Consistent marginals for the spin-(1, ½, ½, 1) Heisenberg orthogonal-dimer chain

Each cell n ∈ ℤ has spins aₙ, bₙ, cₙ and dₙ of lengths 1, ½, ½ and 1 (ħ = 1), and

H = Σₙ [aₙ·bₙ + aₙ·cₙ + bₙ·dₙ + cₙ·dₙ − bₙ·cₙ − dₙ·aₙ₊₁].

Bound the ground-state energy per cell, e, by requiring a cluster's density matrix to look translation invariant.

Gaps and percentages come from the printed, rounded numbers, unless stated otherwise.

On the consecutive sites c₁, d₁, a₂, b₂, c₂, d₂, a₃ (written c₁…a₃), sharing each term equally among its copies gives

K = a₂·b₂ + a₂·c₂ + b₂·d₂ + (1/2) (c₁·d₁ + c₂·d₂) − b₂·c₂ − (1/2) (d₁·a₂ + d₂·a₃),

whose translates add up to H. The lowest sectors of K begin at −3.510 for total spin ½ (30 multiplets), −3.887 for 3/2 (42) and −4.176 for 5/2 (34). So e ≥ −4.176 (bounds are verified and rounded outwards). Averaged over translations, the true state has the same reduced density matrix (marginal) on c₁d₁a₂ and c₂d₂a₃, and minimizing ⟨K⟩ under that condition raises the bound to −4.066. To see what matters, each row below requires one more operator to have the same mean on all its copies in the cluster. Each was picked for its gain and simplicity, from up to 13 tried at that step.

operator | copies' means in the previous optimal density matrix | e ≥ | part of the full gain so far | lost if only this row is dropped (from unrounded values)
cₙ·dₙ | −0.94, −0.61 | −4.080 | 87% | 60%
cₙ·aₙ₊₁ | −0.55, −0.40 | −4.071 | 95% | 12%
dₙ·aₙ₊₁ | 0.866, 0.905 | −4.067 | 99% | 4%

The multipliers of these conditions add terms that cancel between translates. Rounded, they give the certificate

K′ = a₂·b₂ + a₂·c₂ + b₂·d₂ + 0.12 c₁·d₁ + 0.88 c₂·d₂ − b₂·c₂ − 0.72 d₁·a₂ − 0.28 d₂·a₃ − 0.16 c₁·a₂ + 0.16 c₂·a₃.

The lowest sectors of K′ begin at −3.782 for total spin 3/2, −4.066 for 5/2 and −4.0713 for 7/2. So e ≥ −4.072. The last row's −4.067 uses the multipliers before rounding, and the full −4.066 uses all the conditions, in separate certificates.

Matrix-product states of bond dimension χ give e ≤ −3.722 (χ = 2), −4.0009 (χ = 4), −4.0027 (χ = 8) and −4.0028 (χ = 16 to 32). The best product state found has −3.2500, so the correlation energy is about 0.7528. The table's three lower bounds impose no condition, equal means for the terms of H, and equal marginals. The gap from the third to −4.0028 is given relative to the correlation energy.

best cluster tried of each length | states | no condition | terms of H | marginals | gap | time
a₁…a₂ | 108 | −4.121 | −4.121 | −4.121 | 16% | 0.1 s
d₁…a₃ | 324 | −4.081 | −4.081 | −4.081 | 10% | 0.2 s
c₁…a₃ | 648 | −4.176 | −4.080 | −4.066 | 8.4% | 0.3 s
b₁…a₃ | 1296 | −4.252 | −4.077 | −4.025 | 2.9% | 0.5 s
a₁…a₃ | 3888 | −4.063 | −4.043 | −4.0106 | 1.0% | 3 s
b₁…c₃ | 5184 | −4.293 | −4.075 | −4.023 | 2.7% | 6 s

Hence −4.0106 ≤ e ≤ −4.0028. The lower bound comes from the marginals on a₁…a₃, by a separate certificate that is not printed. On b₁…c₃, operators outside H close 72% of the gap left at −4.075.

uncertified mean | optimum on 7 spins | on 10 | trial state
aₙ·bₙ | −0.718 | −0.723 | −0.723
aₙ·cₙ | −0.733 | −0.723 | −0.723
bₙ·dₙ | −0.753 | −0.723 | −0.723
cₙ·dₙ | −0.725 | −0.723 | −0.723
bₙ·cₙ | 0.249 | 0.250 | 0.250
dₙ·aₙ₊₁ | 0.886 | 0.880 | 0.862
cₙ·aₙ₊₁ | −0.426 | −0.435 | −0.409

With coefficient g on O = bₙ·cₙ + dₙ·aₙ₊₁, equal marginals within b₁…c₃ and freshly optimized trial states with χ ≤ 16 give:

g | e ≥ | e ≤ | product state | gap | ⟨O⟩ at the optimum | in the trial state
−0.25 | −3.2241 | −3.2204 | −2.3125 | 0.41% | 0.963 | 0.941
−0.5 | −3.4760 | −3.4665 | −2.6250 | 1.1% | 1.045 | 1.022
−1 | −4.023 | −4.0028 | −3.2500 | 2.7% | 1.130 | 1.112
−1.5 | −4.599 | −4.571 | −3.875 | 4.0% | 1.170 | 1.158
−2 | −5.190 | −5.157 | −4.500 | 5.0% | 1.193 | 1.185